Bounds on ground-state correlations in the Hubbard model on the square lattice of coupled ladders at n = 2/3

Spin-½ electrons move on an infinite two-dimensional lattice with sites A and B in each cell. Each cell's bonds, with the far end's cell offset in brackets, are of three types:
  α (in ladders): A–B, with t = 1
  β (in ladders): A–A(0,1), B–B(0,1), with t = 1
  γ (between ladders): B–A(1,0), with t = 0.3
Each site has four bonds.

  H = −Σ_bonds t T_ij + Σ_sites U d_i,

with T_ij = Σ_σ (c†_iσ c_jσ + h.c.), n_i = n_i↑ + n_i↓ and d_i = n_i↑ n_i↓. Here U = 4. There are n = 2/3 electrons per site, or 4/3 per cell, and e is the ground-state energy per site. What can be proved about ⟨d(A00)⟩ and ⟨S(A00)·S(A01)⟩, with S_i the spin at i, and about other local means, in any ground state averaged over the translations and point symmetries of H? Sites are named by position, so B10 is site B of cell (1,0).

Bounds and proved ranges are rounded outwards (lower ends down, upper ends up). Percentages and ratios come from the printed numbers.

Averaging also over spin rotations changes none of the means bounded here. The state's expectation values (moments) have the given density, and obey four more kinds of constraint. Minimizing and maximizing a mean over all symmetric moments that do so is a semidefinite program, whose dual certifies the range.

Positivity: ⟨O†O⟩ ≥ 0 for every O on one bond, and for all linear combinations of the following. Operators are taken from windows: those of radius 0 to 3, counted in bonds, around the site A00 hold 1, 5, 13 and 25 sites. The largest supplies c_i; b_i. That of radius 1 supplies S_i; {n_i, n_i²}; c_i c_i; c†_i c_j; c_i c_j; ñ_i c_j; S_i c_j; c†_i c_j c_j; S_i S_j; S_i b_j. Here a pair i, j is a bond; ñ_i = n_i − 1; b_iσ = (2n_i,−σ − 1)c_iσ. Adjoints and all spin components are included. Positivity is also imposed for all O on the sites A00 B00 A01, A00 A01 A02, B00 B01 A10 and A00 B00 A10. These involve 826 moments and give e ≥ −1.110.

Energy: a ground state lies below every trial state. Uncorrelated sites, filled at random so as to minimize just the on-site terms, have energy 0. A Hartree–Fock state in a tripled cell (local spins up to 0.25, hardly any net spin, densities that differ by up to 0.11 on equivalent sites) gives e ≤ −0.895. Separate strips holding 3/4 of the bonds, in matrix-product states of bond dimension 120, give e ≤ −0.989. So the moments' energy is held below −0.989.

Stationarity: ⟨[H, O]⟩ = 0 for every number-conserving O. A search among O of low degree gave 23 independent equations with no new moments, raising the bound to −1.108. Examples follow. We write P_ij = c†_i↑ c†_i↓ c_j↓ c_j↑ + h.c., X_ij = Σ_σ (c†_iσ c_jσ + h.c.) n_i,−σ, Y_ij = Σ_σ (c†_iσ c_jσ + h.c.)(n_i,−σ − n_j,−σ)², S_ij = ½ c†_i σ c_j + h.c. (σ being the Pauli matrices) and R_kij = c†_k↑ c†_k↓ (c_i↓ c_j↑ + c_j↓ c_i↑) + h.c.
O = Σ_σ n_i,−σ c†_iσ c_jσ − h.c., with i = A12, j = A11, gives after merging equivalent terms
  4⟨d(A11)⟩ − ⟨n(A11) n(A12)⟩ + 4⟨S(A11)·S(A12)⟩ + 2⟨P(A11,A12)⟩ + 2⟨Y(A11,A12)⟩ + ⟨X(A11,B12)⟩ + 0.3⟨X(B01,A12)⟩ + ⟨X(A10,A12)⟩ − 0.5⟨n(A12) T(A11,B12)⟩ + 2⟨S(A12)·S(A11,B12)⟩ + ⟨R(A12,A11,B12)⟩ − 0.15⟨n(A12) T(B02,A11)⟩ + 0.6⟨S(A12)·S(B02,A11)⟩ + 0.3⟨R(A12,B02,A11)⟩ − 0.5⟨n(A12) T(A11,A13)⟩ + 2⟨S(A12)·S(A11,A13)⟩ + ⟨R(A12,A11,A13)⟩ = 0.
Without stationarity, the moments found at the lowest and highest ⟨d(A00)⟩ make it −0.88 and 0.78.
O = Σ_σ n_i,−σ c†_iσ c_jσ − h.c., with i = B00, j = A00, gives after merging equivalent terms
  4⟨d(A00)⟩ − ⟨n(A00) n(B00)⟩ + 4⟨S(A00)·S(B00)⟩ + 2⟨P(A00,B00)⟩ + 2⟨Y(A00,B00)⟩ + 2⟨X(A00,B01)⟩ + 0.3⟨X(A00,A10)⟩ − ⟨n(B00) T(A00,B01)⟩ + 4⟨S(B00)·S(A00,B01)⟩ + 2⟨R(B00,A00,B01)⟩ − 0.15⟨n(B00) T(A00,A10)⟩ + 0.6⟨S(B00)·S(A00,A10)⟩ + 0.3⟨R(B00,A00,A10)⟩ = 0.
Without stationarity, the moments found at the lowest and highest ⟨d(A00)⟩ make it −0.86 and 0.76.
O = Σ_σ n_i,−σ c†_iσ c_jσ − h.c., with i = A10, j = B00, gives after merging equivalent terms
  1.2⟨d(A00)⟩ + ⟨X(A10,A00)⟩ − 0.3⟨n(B00) n(A10)⟩ + 1.2⟨S(B00)·S(A10)⟩ + 0.6⟨P(B00,A10)⟩ + 2⟨Y(B00,A10)⟩ + 2⟨X(B00,A11)⟩ − 0.5⟨n(A10) T(B00,B10)⟩ + 2⟨S(A10)·S(B00,B10)⟩ + ⟨R(A10,B00,B10)⟩ − ⟨n(A10) T(B00,A11)⟩ + 4⟨S(A10)·S(B00,A11)⟩ + 2⟨R(A10,B00,A11)⟩ = 0.
Without stationarity, the moments found at the lowest and highest ⟨d(A00)⟩ make it −0.43 and 0.35.

Stability: the state is a ground state of H − μN for some chemical potential μ, so ⟨O†[H − μN, O]⟩ ≥ 0. This is imposed for linear combinations of one-site operators from the window of radius 1. Since μ is unknown, they have to conserve N. For Hermitian O it is the sum rule ⟨[O, [H, O]]⟩ ≥ 0:
  O = d(A10) gives ⟨X(A10,B10)⟩ + 2⟨X(A10,A11)⟩ + 0.3⟨X(B00,A10)⟩ ≥ 0;
  O = n(A10) gives ⟨T(A10,B10)⟩ + 2⟨T(A10,A11)⟩ + 0.3⟨T(B00,A10)⟩ ≥ 0.

The table has the proved ranges as constraints are added, and then as some are weakened again.
constraints | ⟨d(A00)⟩ | ⟨S(A00)·S(A01)⟩ | seconds
single bonds and energy | 0.000 to 0.243 | −0.489 to 0.116 | 0.1
positivity and energy | 0.004 to 0.091 | −0.237 to 0.060 | 5
+ stationarity | 0.016 to 0.081 | −0.226 to 0.056 | 4
+ stability | 0.016 to 0.081 | −0.226 to 0.056 | 4
all four, with the mean-field ceiling −0.895 | 0.008 to 0.101 | −0.244 to 0.087 | 4
no energy ceiling | 0.000 to 0.334 | −0.295 to 0.167 | 3
no energy ceiling and no stability | 0.000 to 0.334 | −0.295 to 0.167 | 3
For ⟨d(A00)⟩, stationarity narrows the range by 25%. With no ceiling it is 5.1 times as wide. For ⟨S(A00)·S(A01)⟩, stationarity narrows the range by 5.1%. With no ceiling it is 1.6 times as wide.

With all constraints, the proved ranges are these, beside uncertified values.
mean | bonds apart | proved range | best trial state | mean field
⟨d(A00)⟩ | 0 | 0.016 to 0.081 | 0.046 | 0.082
⟨T(B00,A10)⟩ | 1 | −0.365 to 0.817 | 0.000 | 0.221
⟨T(A00,B00)⟩ | 1 | 0.196 to 1.199 | 0.725 | 0.741
⟨T(A00,A01)⟩ | 1 | 0.490 to 1.032 | 0.810 | 0.821
⟨T(B00,A01)⟩ | 2 | 0.009 to 0.547 | 0.324 | 0.334
⟨T(B00,A11)⟩ | 2 | −0.315 to 0.451 | 0.000 | 0.096
⟨S(A00)·S(A01)⟩ | 1 | −0.226 to 0.056 | −0.103 | −0.074
⟨S(A00)·S(B00)⟩ | 1 | −0.318 to 0.095 | −0.084 | −0.081
⟨S(B00)·S(A10)⟩ | 1 | −0.321 to 0.123 | 0.000 | −0.034
⟨S(B00)·S(A01)⟩ | 2 | −0.310 to 0.120 | −0.014 | 0.004
⟨S(B00)·S(A11)⟩ | 2 | −0.346 to 0.143 | 0.000 | 0.014
⟨n(A00) n(A01)⟩ | 1 | 0.250 to 0.517 | 0.374 | 0.341
⟨n(A00) n(B00)⟩ | 1 | 0.239 to 0.558 | 0.388 | 0.379
⟨n(B00) n(A10)⟩ | 1 | 0.251 to 0.623 | 0.444 | 0.441
⟨n(B00) n(A01)⟩ | 2 | 0.215 to 0.660 | 0.431 | 0.427
⟨n(B00) n(A11)⟩ | 2 | 0.188 to 0.729 | 0.444 | 0.442

The sign of the spin correlation is left open for ⟨S(A00)·S(A01)⟩, ⟨S(A00)·S(B00)⟩, ⟨S(B00)·S(A10)⟩, ⟨S(B00)·S(A01)⟩ and ⟨S(B00)·S(A11)⟩. The ranges exclude the mean-field value of ⟨d(A00)⟩. The energy itself is known to 12% of the 0.989 gained over the uncorrelated sites: −1.108 ≤ e ≤ −0.989.